The two lowest ³S° levels of Fe²²⁺, by Lehmann's method

Fe²²⁺ has four electrons around a clamped point nucleus of charge Z = 26. In the continuum, H = Σᵢ(pᵢ²/2 − 26/rᵢ) + Σᵢ<ⱼ 1/rᵢⱼ hartree. The sector ³S° has spin 1, L = 0 and odd parity, with multiplets at E₁ ≤ E₂ ≤ …. Enclose E₁ and E₂.

Bounds and ranges are rounded outwards (lower ends down, upper ends up), with c and η rounded up. Gaps and the last table's ranges come from the printed numbers.

For a large nuclear charge Z, first-order perturbation theory gives:
order as Z → ∞ | configuration | energy | at Z = 26
1 | 1s2p³ | −(7/8)Z² + 1.2377Z | −559.32
2 | 1s2p²3p | −(29/36)Z² + 0.8964Z | −521.25
3 | 1s2p²3p | −(29/36)Z² + 0.9663Z | −519.43

Lehmann's method needs a proved count of the ³S° levels below some ρ. Bazley's inequality 1/r₁₂ ≥ P(P r₁₂ P)⁻¹P gives solvable Hamiltonians below H, where P projects on pairs from a set of hydrogenic and compact Slater-type orbitals. All omitted orbitals of each l are lowered to the first of them (marked ≥) and feel no repulsion, so the lowest state that uses one is infinitely degenerate, and caps every bound.
orbitals | states | cap (core + omitted orbitals) | E₁ ≥ | E₂ ≥ | E₃ ≥
no repulsion | – | – | −591.5 | −544.556 | −544.556
1s, 2p–3p | 6 | ⁴Pᵉ + ≥4p at −514.361 | −564.680 | −524.750 | −524.060
1s, 2p–3p + 2 compact | 36 | ⁴Pᵉ + ≥4p at −513.136 | −562.381 | −523.095 | −522.071
1s, 2p–3p + 5 compact | 216 | ⁴Pᵉ + ≥4p at −512.641 | −561.129 | −522.386 | −521.119
1s, 2p–3p + 9 compact | 1054 | ⁴Pᵉ + ≥4p at −512.541 | −560.841 | −522.134 | −520.767
1s, 2p–3p + 14 compact | 3846 | ⁴Pᵉ + ≥4p at −512.504 | −560.721 | −522.016 | −520.588
1s, 2p–4p + 25 compact | 41453 | ⁴Pᵉ + ≥5p at −504.862 | −560.588 | −521.928 | −520.443

From above, 500 Gaussians exp(−Σ aᵢⱼ rᵢ·rⱼ) times u·(v × w), with u, v and w linear in the rᵢ, projected on ³S°, give E₁ ≤ −560.39068 and E₂ ≤ −521.874. E₁ and E₂ are at least 38 apart; E₂ and E₃ are at least 1.4 apart. So exactly two levels lie below ρ = −520.443.

If (H − x)(H − ρ)/(H + c) is negative on a j-dimensional trial space, with H + c > 0, at least j levels lie between x and ρ. For normalized Ritz vectors ψᵢ with values Uᵢ, the inverse is needed only on Rᵢ = (H − Uᵢ)ψᵢ, and only from above (Goerisch). Split H into kinetic and potential energy, T + V. In this sector H ≥ −560.588, so a dilation gives 0.79T + V ≥ −560.588/0.79. Hence H + c ≥ 0.21(T + 40) for c = 719 ≥ 0.21 × 40 + 560.588/0.79. Heat kernels then give a matrix η ≥ ⟨Rᵢ,(T + 40)⁻¹Rⱼ⟩. As (ρ + c)/0.21 ≤ 946, level i loses about 946ηᵢᵢ/(ρ − Uᵢ) while that is well below the spacings. Otherwise a higher vector's loss can drag down the levels beneath it. The proved bounds solve the whole 2×2 problem, in ball arithmetic.
15 Gaussians (3.8 s): U = −558.371, −517.350. The last isn't below ρ, so this count gives no lower bound.
50 Gaussians (18 s): U = −560.270, −520.140. The last isn't below ρ, so this count gives no lower bound.
180 Gaussians (150 s):
  U₁ = −560.3867, ‖R₁‖² = 5260, loss ≈ 946 × 0.00414/39.9 = 0.098, proved E₁ ≥ −560.4846
  U₂ = −521.867, ‖R₂‖² = 6290, loss ≈ 946 × 0.00675/1.42 = 4.5, proved E₂ ≥ −526.25
500 Gaussians (1200 s):
  U₁ = −560.39068, ‖R₁‖² = 1090, loss ≈ 946 × 1.86×10⁻⁴/39.9 = 0.0044, proved E₁ ≥ −560.39508
  U₂ = −521.874, ‖R₂‖² = 1420, loss ≈ 946 × 2.82×10⁻⁴/1.43 = 0.19, proved E₂ ≥ −522.061

Lower bounds with 500 Gaussians, and gaps relative to binding energies of about 69.1 and 30.6:
method | E₁ | E₂
comparison Hamiltonian | −560.588 (0.29%) | −521.928 (0.18%)
Lehmann without the weight 1/(H + c) | −1516 (1400%) | −587.7 (215%)
one vector, ρ = the next comparison level | −560.39521 (0.0066%) | −522.061 (0.61%)
one vector, ρ = the bound just proved for the level above | −560.39523 (0.0066%) | −522.061 (0.61%)
both vectors together | −560.39508 (0.0064%) | −522.061 (0.61%)
For E₁, moving ρ from −521.928 to −520.443 by including the higher vector hardly changes the gap.

Only a core of unnatural parity couples with a free electron to S°. The ³S° continuum starts at the lowest ⁴Pᵉ level of Fe²³⁺, which a separate calculation puts in [−491.3111, −491.3108]. The best enclosures follow, with each binding energy also written as 264.5/ν². The last two columns are the trial states', and uncertified.
i | Eᵢ | Eᵢ − E₁ | binding | ν | ⟨Σrᵢ⟩ | repulsion
1 | [−560.39508, −560.39068] | 0 | [69.0795, 69.0843] | [1.956695, 1.956764] | 0.676 | 30.04
2 | [−521.928, −521.874] | [38.462, 38.522] | [30.562, 30.618] | [2.9391, 2.9419] | 0.985 | 22.05